The ground state's angular momentum in a quantum ring in a non-uniform field

The Hamiltonian H = (−i∇ − A)² acts on the continuum ring 1/3 < r < 1, with ∂ψ/∂r = 0 at r = 1/3 and ψ = 0 at r = 1. The field is B = −4 + 8r², in the hole too, plus a line of 0.5 flux quanta at the centre, so A_φ = 0.5/r − 2r + 2r³. Which angular factor e^(imφ) has the lowest level E, and what is E?

Bounds are rounded outwards (lower ones down, upper ones up). Gaps come from the printed numbers.

The enclosed flux is Φ = 0.5 − 2r² + 2r⁴ quanta, and sector m has the potential (m − Φ)²/r². Since 0 ≤ Φ ≤ 0.5, any m < 0 or m > 1 has a higher potential everywhere than the nearer of those two, and can't be lowest. Put r = 1/3 + (2/3)x and call the radial function f(x). For f > 0 obeying the boundary conditions, a sector's lowest level lies within the range of Hf/f (Barta). When its numerator and denominator are expanded in x^j(1 − x)^(n − j), with n the larger degree, Hf/f is a weighted mean of the ratios of their coefficients. Numerical solutions suggest separating the sectors at 10.

m = 0: Hf = [−(6561 + 26244x + 26244x²)f″ − (13122 + 26244x)f′ + (2401 − 10976x + 7840x² + 23296x³ − 20096x⁴ − 26624x⁵ + 10240x⁶ + 16384x⁷ + 4096x⁸)f]/(2916 + 11664x + 11664x²), with f′(0) = 0.
  f = (1 − x)(7 + 7x − 5x²), f′ = −24x + 15x²,
  Hf/f = (174271 + 845393x + 1147023x² + 272832x³ − 16800x⁴ − 443520x⁵ − 14208x⁶ + 319488x⁷ + 92160x⁸ − 53248x⁹ − 20480x¹⁰)/(20412 + 102060x + 148716x² + 23328x³ − 58320x⁴).
The ratios are 174271/20412 ≈ 8.54, 2588103/306180 ≈ 8.45, 16597755/1985796 ≈ 8.36, 60795684/7336656 ≈ 8.29, 141619590/17128584 ≈ 8.27, 219854250/26471448 ≈ 8.31, 230473350/27497880 ≈ 8.38, 161199396/19000656 ≈ 8.48, 72400635/8371836 ≈ 8.65, 19151559/2125764 ≈ 9.01, 2302911/236196 ≈ 9.75, all below 10.

m = 1: Hf = [−(6561 + 26244x + 26244x²)f″ − (13122 + 26244x)f′ + (12769 + 25312x + 23392x² − 18176x³ − 40832x⁴ − 26624x⁵ + 10240x⁶ + 16384x⁷ + 4096x⁸)f]/(2916 + 11664x + 11664x²).
  f = (1 − x)(9 + 9x − 5x² − x³), f′ = −28x + 12x² + 4x³,
  Hf/f = (298629 + 1471221x + 2106595x² + 327519x³ − 673344x⁴ − 539616x⁵ + 74880x⁶ + 413568x⁷ + 159744x⁸ − 55296x⁹ − 36864x¹⁰ − 4096x¹¹)/(26244 + 131220x + 195372x² + 43740x³ − 69984x⁴ − 11664x⁵).
The ratios are 298629/26244 ≈ 11.38, 4756140/419904 ≈ 11.33, 33243400/2950992 ≈ 11.27, 134765604/12037248 ≈ 11.20, 352878318/31720248 ≈ 11.12, 627794496/56815344 ≈ 11.05, 775183284/70718832 ≈ 10.96, 664987968/61270992 ≈ 10.85, 389318805/36254628 ≈ 10.74, 149057172/13961808 ≈ 10.68, 33985980/3149280 ≈ 10.79, 3542940/314928 ≈ 11.25, all above 10.

So the ground state has m = 0. Polynomials fitted to flatten Hf/f about the numerical energies, checked exactly, for it and for m = 1, which lies about 2.68 higher:
degree | E ≥ | E ≤ | m = 1 level ≥ | ≤ | E's gap/splitting | seconds
3 | 8.3 | 9.8 | 9.7 | 12.1 | 0.56 | 0.007
4 | 8.18 | 8.94 | 10.89 | 11.45 | 0.28 | 0.01
6 | 8.393 | 8.441 | 11.054 | 11.134 | 0.018 | 0.02
8 | 8.4159 | 8.4186 | 11.0927 | 11.0951 | 0.0010 | 0.03
11 | 8.417252 | 8.417264 | 11.093898 | 11.093936 | 4.5e-6 | 0.05

The candidate sectors' lowest levels are about 8.417 (m = 0) and 11.094 (m = 1).

The lowest sector as B is scaled, with the flux line fixed:
factor | m | lower | upper
0.3 | 0 | 8.9036 | 8.9037
0.55 | 0 | 8.6741 | 8.6742
0.85 | 0 | 8.4805 | 8.4806
1 | 0 | 8.4172 | 8.4173
1.1 | 0 | 8.3874 | 8.3875
So E is lower at factor 0.55 than at 0.3, although the field is stronger.